The third electron miniband of a GaAs/AlGaAs superlattice with four layers in 13.8 nm

At zero in-plane momentum, an electron's envelope u(z) has H = −(d/dz) p (d/dz) + V, with p = (38.1/m) meV nm² for a relative mass m. These model layers repeat without end:

layer | material | d (nm) | V (meV) | m
1 | Al0.3Ga0.7As | 0.8 | 250 | 0.092
2 | GaAs | 5 | 0 | 0.067
3 | Al0.3Ga0.7As | 1 | 250 | 0.092
4 | GaAs | 7 | 0 | 0.067

Enclose miniband 3 for all Bloch vectors, in meV.

All bounds are rounded outwards (lower ones down, upper ones up). Widths, gaps and percentages come from the printed bounds.

A free (Neumann) cut lets u jump, so it can only lower the levels. A hard (Dirichlet) one forces u = 0, and can only raise them. Neither leaves any dependence on the Bloch vector. Cutting all four interfaces leaves boxes with levels V + p(jπ/d)², from j = 0 if free and j = 1 if hard. Here p ≈ 414.13, 568.66, 414.13, 568.66 and pπ²/d² ≈ 6386.4, 224.50, 4087.3, 114.54. Rounded outwards, the free levels start 0, 0, 114, 224 and the hard ones 115, 225, 459, 898.

Cutting through the middles of layers 1 and 3 leaves two wells.

between layers | lowest free levels ≥ | lowest hard levels ≤
1 and 3 | 32.9, 231.1 | 147.1, 593.1
3 and 1 | 23.1, 140.5, 414.0 | 83.9, 336.7, 761.6

Sorted, these put miniband 3 in [140.5, 336.7] and miniband 4 above 231.1, which doesn't separate them.

Each level is certified by a count. A layer's solution with end values u and w gives ⟨H − E⟩ = a(u² + w²) − 2buw, where q = √(|E − V|/p), a = pq cot qd and b = pq/sin qd (hyperbolic if E < V). Adding these forms gives an exact Schur complement, a cyclic matrix in which neighbouring interfaces couple by −b (the last by +b if u is antiperiodic). So the levels below E number Σ ⌊qd/π⌋, over layers with E > V, plus that matrix's negative pivots (Wittrick–Williams).

By Floquet theory the bottom of miniband 3 is the third periodic level. At E = 171.6, with p and q unrounded in the later columns:

layer | E − V | q | qd | a | b
1 | −78.4 | 0.4351 | 0.348 | 538.403 | 507.356
2 | 171.6 | 0.5493 | 2.747 | −749.396 | 811.897
3 | −78.4 | 0.4351 | 0.435 | 439.940 | 401.347
4 | 171.6 | 0.5493 | 3.845 | 368.084 | −482.770

From the interface before layer 1, the diagonal is 906.487, −210.993, −309.456, 808.024 and the corner entry 482.770. These rounded entries have pivots 906, −495, 1022, 0.70, of the same signs as the exact ones, so the count is 1 + 1 = 2 and the bottom is above 171.6.

The top of miniband 3 is the third antiperiodic level. At E = 261:

layer | E − V | q | qd | a | b
1 | 11 | 0.1630 | 0.130 | 514.73 | 519.13
2 | 261 | 0.6775 | 3.387 | 1535.67 | −1583.25
3 | 11 | 0.1630 | 0.163 | 410.46 | 415.97
4 | 261 | 0.6775 | 4.742 | −11.54 | −385.43

From the interface before layer 1, the diagonal is 503.19, 2050.40, 1946.13, 398.92 and the corner entry −385.43. These rounded entries have pivots 503, 1515, 291, −0.69, of the same signs as the exact ones, so the count is 2 + 1 = 3 and the top is below 261.

Bisecting on the same count gives the levels for each choice of cut:

cut at | bottom ≥ | top ≤ | excess over the last row's width | time
every interface | 114 | 459 | 287% | –
every barrier | 140.5 | 336.7 | 120% | 0.3 s
middle of layer 1 only | 166 | 273 | 20% | 64 ms on average
middle of layer 2 only | 112 | 314 | 126% | –
middle of layer 3 only | 168.5 | 267.5 | 11% | –
middle of layer 4 only | 112 | 261 | 67% | –
no cut | 171.69 | 260.95 | – | 54 ms

The free cut in layer 1 loses about 5.7 at the bottom. Adding γu² just after it and subtracting γu² just before it changes nothing in the uncut crystal, but makes the bound 170.42 at γ = −51, 171.68 at γ = −100 and 166.88 at γ = −210 meV nm. These γ are chosen from the uncut crystal's edge state, as about half, once and twice its p(du/dz)/u ≈ −103 there.

With no cut, the bottom is also at most 171.70 and the top at least 260.94, so the width lies in [89.24, 89.26]. Miniband 2 ends in [112.48, 112.49], so the gap below lies in [59.20, 59.22]. Miniband 4 starts in [313.61, 313.62], so the gap above lies in [52.66, 52.68].